The ground-state spin of Cu₁₅ as a 15-site fragment of the triangular lattice

All 15 sites are Cu²⁺ (s = 1/2). H = Σ J Sᵢ·Sⱼ over 24 bonds (model values, cm⁻¹):
J = 30 on 1–2, 1–3, 2–3, 3–5, 3–6, 4–5, 4–8, 4–9, 5–6, 5–9, 5–10, 6–10, 7–8, 7–11, 8–9, 8–11, 9–10, 9–12, 10–12, 10–13, 12–13, 13–14, 13–15, 14–15
Without diagonalizing, which total spin from 1/2 to 15/2 has the least energy E(S)? M is the total Sᶻ.

Bounds are rounded outwards (lower ones down, upper ones up). Differences and the percentage come from the printed bounds.

Lieb–Mattis fails on the loop 1–2–3–1, with its 3 antiferromagnetic bonds. A best collinear state turns 2, 4, 6, 7, 9, 13 down and frustrates 1–3, 3–5, 4–9, 5–10, 8–11, 10–12, 14–15, for an energy −180 + 2×52.5 = −75 and |M| = 3/2. Others tie with it at |M| = 1/2. A matrix-product state certifies E(1/2) ≤ −182.73. Any sector with a lower bound above that is out.

Split H − 30M into solvable pieces, whose minima add up to a lower bound. S(A) sums the spins on the sites A, and a ⊗ b → c gives the sizes of two spins and of their sum. M′ is a piece's own M:
  30 S₄·S₅ − 30M′ is least at 1/2 ⊗ 1/2 → 0: 30×(−0.75) − 30×0 = −22.5; likewise S₆·S₁₀ and S₉·S₁₂
  15 S(1,2,3)² − 30M′ is least at spin 1/2: 15×0.75 − 30×(1/2) = −3.75; likewise S(7,8,11)² and S(13,14,15)²
  15 S(3,5,6)² is least at spin 1/2: 15×0.75 = 11.25; likewise S(4,8,9)² and S(10,12,13)²
  15 S(5,9,10)² is least at spin 1/2: 15×0.75 = 11.25
The pieces' fields total 30 on every site. Subtract the squares' s(s+1) terms, 236.25. The sum is −3×22.5 − 3×3.75 + 3×11.25 + 11.25 − 236.25 = −270, so at M = S, E(S) ≥ −270 + 30S. That reaches −182.73 at S ≈ 2.91, and excludes S ≥ 7/2.

A moment bound minimizes ⟨H⟩ requiring only ⟨O†O⟩ ≥ 0 for spin polynomials O of a given degree (at degree 3, scalars and vectors on connected sites), and that S² acts as S(S+1) in the moments used. Optimality adds two facts about a sector's lowest state: ⟨[H, Sᵢ·Sⱼ×Sₖ]⟩ = 0, and ⟨[O, [H, O]]⟩ ≥ 0 for O = Σ c Sᵢ·Sⱼ. Certified bounds on E(S) (costs are for S = 1/2), with a dash where one wasn't run:
S | multiplets | degree 1 (23 moments, <0.1 s) ≥ | degree 2 (630, 1 s) ≥ | + optimality (630, 2 s) ≥ | + degree 3 (1478, 9 s) ≥ | trial ≤
1/2 | 1430 | −288.47 | −186.14 | −185.37 | −182.99 | −182.73
3/2 | 2002 | −281.50 | −177.78 | −176.11 | −171.94 | −169.36
5/2 | 1638 | −268.96 | −159.71 | – | – | –
The spins not listed are already excluded.

Degree 1 removes none; degree 2 removes S = 3/2 and 5/2. E(1/2) is enclosed to 0.26 cm⁻¹ (0.14% of 182.73). So the ground state has S = 1/2. The lowest level of another spin lies between −171.94 + 182.73 = 10.79 and −169.36 + 182.99 = 13.63 cm⁻¹ higher.

Uncertified, symmetrized ⟨Sᵢ·Sⱼ⟩ at S = 1/2 in the last relaxation (trial state in brackets), for one bond of each symmetry class: −0.74 (−0.75) on 1–2, −0.004 (0.00) on 1–3, −0.28 (−0.28) on 3–5, −0.45 (−0.44) on 3–6, −0.43 (−0.43) on 4–5, 0.05 (0.05) on 4–9, −0.18 (−0.18) on 5–9.